Quantum Max Cut on a triangle-free graph with 10 vertices and 13 edges, with weights

On 10 qubits, hᵢⱼ = (1 − SWAPᵢⱼ)/2 projects on a singlet. Bound the top eigenvalue λ of Σ w hᵢⱼ over the 13 edges:
w = 2 on 1–2, 3–4, 5–6, 7–8, 9–10
w = 1 on 2–3, 2–6, 2–7, 2–10, 4–5, 4–8, 5–9, 8–9

Bounds are rounded outwards (lower ones down, upper ones up). Percentages come from the printed bounds, and the share of λ that the matching achieves is rounded down.

Any state's score bounds λ from below. A maximum cut, {1,3,5,8,10} | {2,4,6,7,9}, misses 2–6, 2–7, and scores 16/2 as a product state. Singlets on the matching 1–2, 3–4, 5–6, 7–8, 9–10 leave 1/4 on the other edges, and score 10 + 8/4 = 12.

From above, a star of d edges has Σh ≤ (d+1)/2, so the positive parts of 2⟨h⟩ − 1 form a fractional matching. Its dual, yᵢ + yⱼ ≥ w with y = 2 on {2,4,8,10} and 1 on {5,6} (0 elsewhere), gives λ ≤ (18 + 10)/2 = 14.

Squares of Hermitian operators are nonnegative, and expand by h² = h and {hᵢⱼ, hᵢₖ} = (hᵢⱼ + hᵢₖ − hⱼₖ)/2. Images are under the 8 symmetries generated by (5 8)(6 7) and (3 6)(4 5)(7 10)(8 9).
  (10 − 7h₁,₂ − 2(h₂,₃ + h₂,₆ + h₂,₇ + h₂,₁₀))² = 100 − 63h₁,₂ − 23(h₂,₃ + h₂,₆ + h₂,₇ + h₂,₁₀) − 7(h₁,₃ + h₁,₆ + h₁,₇ + h₁,₁₀) − 2(h₃,₆ + h₃,₇ + h₃,₁₀ + h₆,₇ + h₆,₁₀ + h₇,₁₀), weight 7
  (6 − 2h₂,₃ − 5h₃,₄)² = 36 − 15h₂,₃ − 30h₃,₄ − 5h₂,₄, weight 4, 4 images
  (9 − 8h₃,₄ − 2(h₄,₅ + h₄,₈))² = 81 − 64h₃,₄ − 22(h₄,₅ + h₄,₈) − 8(h₃,₅ + h₃,₈) − 2h₅,₈, weight 5, 4 images
The weighted sum is ≥ 0, with constant 7×100 + 4×4×36 + 4×5×81 = 2896. Dropping non-edges, each coefficient of −h should reach 221w:
  1–2: 7×63 = 441, short by 1
  2–3, 2–6, 2–7, 2–10: 7×23 + 4×15 = 221
  3–4, 5–6, 7–8, 9–10: 4×30 + 5×64 = 440, short by 2 each
  4–5, 4–8, 5–9, 8–9: 2×5×22 = 220, short by 1 each
Since h ≤ 1, λ ≤ (2896 + 13)/221 < 13.1629.

Diagonalization certifies 12.34967 ≤ λ ≤ 12.34968. Measured from the lower end, the stars are 13% off and these squares 6.6%. At level k of a hierarchy, a semidefinite program finds the best sum of squares of degree-k polynomials in Paulis or swaps:
  Pauli level 1 (12 moments): λ ≤ 15.9853, 29% off
  swap level 1 (119 moments): λ ≤ 12.3729, 0.19% off
  Pauli level 2 (119 moments, 0.2 s): λ ≤ 12.3541, 0.036% off
  swap level 1 plus products of two edges (294 moments, 0.2 s): λ ≤ 12.34968, <0.001% off

Uncertified ⟨h⟩ at swap level 1 (in brackets, the top eigenstate), for one edge of each symmetry class: 0.94 (0.97) on 1–2, 0.35 (0.32) on 2–3, 0.96 (0.97) on 3–4, 0.36 (0.35) on 4–5. The relaxation puts 12.021 on the 36 pairs within {2…10}, where a total spin ≥ 1/2 allows (9 − 1)(9 + 3)/8 = 12. That constraint alone gives 12.3693, closing 15% of the gap.

Total spin 5 scores 0. For each lower total spin S, the top eigenvalue, and its bound from swap level 1 with ⟨hS²⟩ = S(S+1)⟨h⟩ imposed:
  S = 4, irrep [9,1], dimension 10 − 1 = 9: x/2 ≈ 3.851, where x² − 9x + 10 = 0; bound 3.883
  S = 3, irrep [8,2], dimension 45 − 10 = 35: 7.134; bound 7.346
  S = 2, irrep [7,3], dimension 120 − 45 = 75: 9.581; bound 9.985
  S = 1, irrep [6,4], dimension 210 − 120 = 90: 11.115; bound 11.675
  S = 0, irrep [5,5], dimension 252 − 210 = 42: 12.350; bound 12.357
Only S = 0 has a bound reaching λ.

By the printed squares alone, the matching achieves 12/13.1629 ≥ 91.1% of λ.